Classical Heisenberg spins on the strained kagome lattice, with J₁, J₂ and J₄

The infinite strained kagome lattice has sites (1,−1), (1,1) of type A and (2,0) of type B, repeated with periods (4,0) and (2,2), with metric R² = x² + 4y². Each site has a classical unit vector S in three dimensions, and H = Σ J Sᵢ·Sⱼ, counting each pair once, with couplings labelled by symmetry class.

class | R² | example | pairs per site
1 | 4 | (−1,1) to (1,1), A–A | 2/3
2 | 5 | (1,1) to (2,0), A–B | 4/3
4 | 16 | (1,−1) to (1,1), A–A, no site at its midpoint | 2/3

Bound the ground-state energy per site, E₀, for (J₁, J₂, J₄) = (10, 7, −10), (10, 6, 3), (−2, 1, 2) and (−3, 1, 1).

Decimal bounds are rounded outwards (lower ones down, upper ones up). Gaps come from the printed bounds.

The Luttinger–Tisza method relaxes |S| = 1 on every site to ⟨|S|²⟩ = 1 on average. The energy is then a quadratic form in Fourier modes, so E₀ ≥ min λ(k), where λ is the lowest eigenvalue of Λ = ½ Σ J e^(ik·r), summed over the separations r from one sublattice to another. Here k·r = ux + vy, and the sublattices are those of (1,1), (1,−1) and (2,0). The nonzero upper entries are
Λ₁₂ = J₁ cos 2u + J₄ cos 2v
Λ₁₃ = J₂ cos(u−v)
Λ₂₃ = J₂ cos(u+v)

Symmetric points of the zone, with some exact eigenvalues, are:
k₁ = (0°, 0°): −J₁ − J₄, and two more
k₂ = (45°, 45°): −J₂, 0, J₂
k₃ = (0°, 90°): J₁ − J₄, 0, J₄ − J₁

For (10, 7, −10), in terms of each class's mean C = ⟨Sᵢ·Sⱼ⟩, the energy per site is E = (20/3)C₁ + (28/3)C₂ − (20/3)C₄ ≥ −68/3. A squared sum of the spins a, b, c, … of a cluster is never negative, and averaging it over the cluster's symmetry images constrains these means. Brackets give the classes of its pairs. Elaborate squares can do better than simple ones, but are listed only where they match the best bound from λ.
On the triangle a (−1,1), b (1,1), c (0,2) [ab in class 1; ac, bc in 2], L₁ = ⟨|a + b + c|²⟩ = 3 + 2C₁ + 4C₂ ≥ 0. So E + 47/3 = (7/3)L₁ + 2(1 + C₁) + (20/3)(1 − C₄) ≥ 0.
In floating point, λ = −9.8995, −7, −20 at the symmetric points. The least found is −20, at k₃. That is weaker than the bound so far. The eigenvector at (0°, 90°) would need |S|² = (3/2, 3/2, 0) on the sublattices.
Lyons and Kaplan fix ⟨|S|²⟩ on each type of site, so a shift of Λ’s diagonal that sums to zero costs unit spins nothing. Adding 503/100 on A and −503/50 on B lifts the least λ to −14.9700, at k₃. A grid of N steps along each reciprocal period misses at most B(2π/N)²/8, where B sums bounds on Λ's second derivatives in those phases. With B = 37/2, the grid N = 8192 (refined only where needed, in interval arithmetic) has the least λ = −14.9700, and so proves E₀ ≥ −14.9701, in 0.1 s.
Coplanar spins at azimuth k·r + φ on the site at r (one φ for each sublattice), with k = (20.5°, 90°), φ = (0°, 180°, 180°), all at polar angle 90° (as whenever none is given), have C = (−0.75471, −0.35021, 1) and E ≤ −14.9666. So −14.9701 ≤ E₀ ≤ −14.9666. Relative to the size of the upper bound, the gaps were 51% (bonds), 4.7% (squares) and 0.023% (Lyons–Kaplan).

For (10, 6, 3), E = (20/3)C₁ + 8C₂ + 2C₄ ≥ −50/3. Better, E + 32/3 = 2L₁ + (8/3)(1 + C₁) + 2(1 + C₄) ≥ 0.
Here λ = −13, −6, −7 at the symmetric points. The least found is −13, at k₁. That is weaker than the bound so far. The eigenvector at (0°, 0°) would need |S|² = (3/2, 3/2, 0) on the sublattices.
Adding 341/100 on A and −341/50 on B lifts the least λ to −9.5900, at k₁. With B = 37/4, the grid N = 8192 has the least λ = −9.5900, and so proves E₀ ≥ −9.5901, in 0.2 s.
Coplanar spins with k = (0°, 0°), φ = (0°, 153.3°, −103.3°) have C = (−0.89337, −0.23090, −0.89337) and E ≤ −9.5897. So −9.5901 ≤ E₀ ≤ −9.5897. The gaps were 74% (bonds), 11% (squares) and 0.0042% (Lyons–Kaplan, at the level of rounding).

For (−2, 1, 2), E = −(4/3)C₁ + (4/3)C₂ + (4/3)C₄ ≥ −4.
On the triangle a (1,−1), b (2,0), c (1,1) [ab, bc in 2; ac in 4], L₂ = ⟨|2a + b + 2c|²⟩ = 9 + 8C₂ + 8C₄ ≥ 0. So E + 17/6 = (1/6)L₂ + (4/3)(1 − C₁) ≥ 0.
Here λ = −1.4142, −1, −4 at the symmetric points. The least found is −4, at k₃. That is weaker than the bound so far. The eigenvector at (0°, 90°) would need |S|² = (3/2, 3/2, 0) on the sublattices.
Adding 7/6 on A and −7/3 on B lifts the least λ to −17/6, at k₁ and k₃.
Coplanar spins with k = (0°, 75.5°), φ = (0°, 0°, 180°) have C = (1, −0.2504, −0.8746) and E ≤ −2.8333. So −17/6 ≤ E₀ ≤ −2.8333. The gaps were 41% (bonds) and 0.0012% (squares, at the level of rounding).

For (−3, 1, 1), E = −2C₁ + (4/3)C₂ + (2/3)C₄ ≥ −4.
On the sites of L₂, L₃ = ⟨|a + b + c|²⟩ = 3 + 4C₂ + 2C₄ ≥ 0. So E + 3 = (1/3)L₃ + 2(1 − C₁) ≥ 0.
Here λ = −2.7321, −1, −4 at the symmetric points. The least found is −4, at k₃. That is weaker than the bound so far. The eigenvector at (0°, 90°) would need |S|² = (3/2, 3/2, 0) on the sublattices.
Adding 1 on A and −2 on B lifts the least λ to −3, at k₁ and k₃.
Coplanar spins with k = (0°, 60°), φ = (0°, 0°, 180°) have C = (1, −1/2, −1/2) and E = −3. So E₀ = −3. The gaps were 33% (bonds) and 0 (squares).